Where the heavier nuclei go in LiH₆⁸⁺ as a piece of the triangular lattice

Sites 1–7 are fixed in the xy plane at (0,1), (0,3), (1,0), (1,2), (1,4), (2,1) and (2,3), with x in units of 0.35 and y in units of 0.35√3. Arrangement I has Li on 1; II has Li on 3; III has Li on 4. The other sites hold protons. An electron in ℝ³ has H = −½Δ − Σ Zᵢ/rᵢ in atomic units, Zᵢ being the 7 charges and rᵢ its distances to them. How do I, II and III rank by the ground energy E, and by E + U with the nuclear repulsion U?

Bounds are rounded outwards (lower ones down, upper ones up). Differences and the percentage come from the printed bounds.

First, each one's point group, its repulsion, and the upper bound from an atomic orbital exp(−Zᵢrᵢ) on the best site:
I (Cs): U = 16/0.7 + 6/√1.47 + 4/1.4 + 6/√3.43 + 1/√5.88 is in [34.3150, 34.3151]. Site 1 feels the potential 3/0.7 + 1/1.21 + 1/1.4 + 1/1.85 ≈ 6.37, and gives E ≤ −10.6.
II (C₂v): U = 14/0.7 + 6/√1.47 + 2/1.4 + 8/√3.43 + 3/√5.88 is in [31.9340, 31.9341]. Site 3 feels the potential 2/0.7 + 1/1.21 + 2/1.85 + 1/2.42 ≈ 5.18, and gives E ≤ −9.53.
III (D₂h): U = 18/0.7 + 8/√1.47 + 2/1.4 + 4/√3.43 + 1/√5.88 is in [36.3133, 36.3134]. Site 4 feels the potential 4/0.7 + 2/1.21 ≈ 7.37, and gives E ≤ −11.5.

By Lieb's monotonicity theorem, E can't fall if none of the 21 distances shrinks. No matching of equal nuclei does that for any two of I, II and III.

Write E = −k²/2. Relative to −½Δ + k²/2, each k/rᵢ has the eigenvalue 1/n on the nth shell of Sturmians (hydrogen orbitals with exponent k) about its site. Raising these to 1/(N+1) past shell N can only strengthen the attraction, and dropping them only weaken it, so finite matrices enclose E (Birman–Schwinger). The table has these enclosures, and how many of the 3 pairs they order.
N | I | II | III | by E | by E+U | time
2 | [−13.3, −8.1] | [−13.1, −7.4] | [−13.5, −8.6] | 0 | 0 | 0.1 s
4 | [−11.5, −10.2] | [−10.7, −9.0] | [−12.01, −11.14] | 1 | 2 | 0.1 s
6 | [−11.16, −10.79] | [−10.27, −9.72] | [−11.84, −11.61] | 3 | 3 | 0.3 s
9 | [−11.08, −10.96] | [−10.14, −9.96] | [−11.788, −11.714] | 3 | 3 | 1.8 s

With the best bounds above, the differences in E are I − III in [0.63, 0.83] and II − I in [0.82, 1.12]. So III < I < II. The widest enclosure is 11% of the least difference between III and II, 1.574. The differences in E + U are I − II in [1.26, 1.57] and III − I in [1.17, 1.37]. So II < I < III.